Replacing an exponential by a rational function for an exponential well in three dimensions

(a) A particle in three dimensions has H = −∇² + V with V = r − 80e^(−r) (ħ²/2m = 1). E₀ is its lowest energy with angular momentum ℓ = 2. Enclose E₀ using only rational arithmetic for the lower bound.
(b) As in (a), with ℓ = 3.

Bounds are rounded outwards (lower ones down, upper ones up). Gaps and percentages come from the rounded numbers as printed.

(a) Writing ψ = r²Yf(r), with Y a spherical harmonic, makes f a radial function in 7 dimensions, with ∇²f = f″ + 6f′/r and weight r⁶.

For real W(r), integrating ‖f′ + Wf‖² by parts gives H = A†A + U, with A = d/dr + W and U = V + div W − W², where div W = W′ + 6W/r (it is enough to treat f that vanish near r = 0). As A†A ≥ 0, E₀ ≥ inf U, and a number lies under U if the difference can be written with no negative term. Cutting the series of e^r makes the well deeper, so V may be replaced by a rational function under it.

With V ≥ r − 80/(1 + r) and W = (5r + 1)/(r + 1),
  div W − W² = −(25r³ − 20r² − 39r − 6)/(r(r + 1)²)
  r(r + 1)²(U + 59/2) = r⁴ + 13r³/2 − 23r/2 + 6 = (r − 3/4)²(r² + 8r + 32/3) + 37r²/48 ≥ 0
so E₀ ≥ −59/2 = −29.5.

With V ≥ r − 80/(1 + r + r²/2) and W = 3(4r + 1)/(2(r + 1)),
  div W − W² = −9(16r³ − 8r² − 21r − 4)/(4r(r + 1)²)
  r(r + 1)²(r² + 2r + 2)(U + 65/3) = r⁶ − 31r⁵/3 + 119r⁴/3 + 107r³/12 − 97r²/2 − 25r/6 + 18 = (r − 5/6)²[r²(r − 13/3)² + 23r²/4 + 1507r/27 + 648/25] + 50917r²/32400 + 1327r/4860 ≥ 0
so E₀ ≥ −65/3 > −21.7.

Upper bound. With the true V, f = e^(−ar) has ⟨H⟩ = a² + 7/(2a) − 80(2a/(2a + 1))⁷, least near a = 3.77. For a = 4, E₀ ≤ 16 + 7/8 − 80(8/9)⁷ < −18.2.

So −21.7 ≤ E₀ ≤ −18.2, a gap of 24% of the kinetic energy (14.4). Numerically (uncertified) E₀ ≈ −18.78. On the same scale the lower bounds −29.5 and −21.7 miss it by 74% and 20%, and the upper by 4.0%.

(b) Writing ψ = r³Yf(r), with Y a spherical harmonic, makes f a radial function in 9 dimensions, with ∇²f = f″ + 8f′/r and weight r⁸.

For real W(r), integrating ‖f′ + Wf‖² by parts gives H = A†A + U, with A = d/dr + W and U = V + div W − W², where div W = W′ + 8W/r (it is enough to treat f that vanish near r = 0).

With V ≥ r − 80/(1 + r) and W = 3,
  div W − W² = −3(3r − 8)/r
  r(r + 1)(U + 121/5) = r³ + 81r²/5 − 204r/5 + 24 = (r − 6/5)²(r + 18/5) + 15(r − 28/25)² ≥ 0
so E₀ ≥ −121/5 = −24.2.

With V ≥ r − 80/(1 + r + r²/2) and W = (5r + 2)/(r + 1),
  div W − W² = −(25r³ − 20r² − 55r − 16)/(r(r + 1)²)
  r(r + 1)²(r² + 2r + 2)(U + 59/4) = r⁶ − 25r⁵/4 + 36r⁴ − 23r³/4 − 127r²/2 + 23r/2 + 32 = r(r − 1)²[r(r − 17/8)² + 1407r/64 + 103/2] + 13(r − 20/13)² + 16/13 ≥ 0
so E₀ ≥ −59/4 = −14.75.

With V ≥ r − 80/(1 + r + r²/2 + r³/6) and W = 4,
  div W − W² = −16(r − 2)/r
  r(r³ + 3r² + 6r + 6)(U + 40/3) = r⁵ + r⁴/3 + 30r³ + 86r² − 304r + 192 = (r − 4/3)²(r³ + 3r² + 326r/9 + 178/27) + (512/3)(r − 37/36)² ≥ 0
so E₀ ≥ −40/3 > −13.34.

Upper bound. With the true V, f = e^(−ar) has ⟨H⟩ = a² + 9/(2a) − 80(2a/(2a + 1))⁹, least near a = 3.79. For a = 4, E₀ ≤ 16 + 9/8 − 80(8/9)⁹ < −10.59.

So −13.34 ≤ E₀ ≤ −10.59, a gap of 19% of the kinetic energy (14.6). Numerically (uncertified) E₀ ≈ −10.933. On the same scale the lower bounds −24.20, −14.75 and −13.34 miss it by 91%, 26% and 16%, and the upper by 2.3%.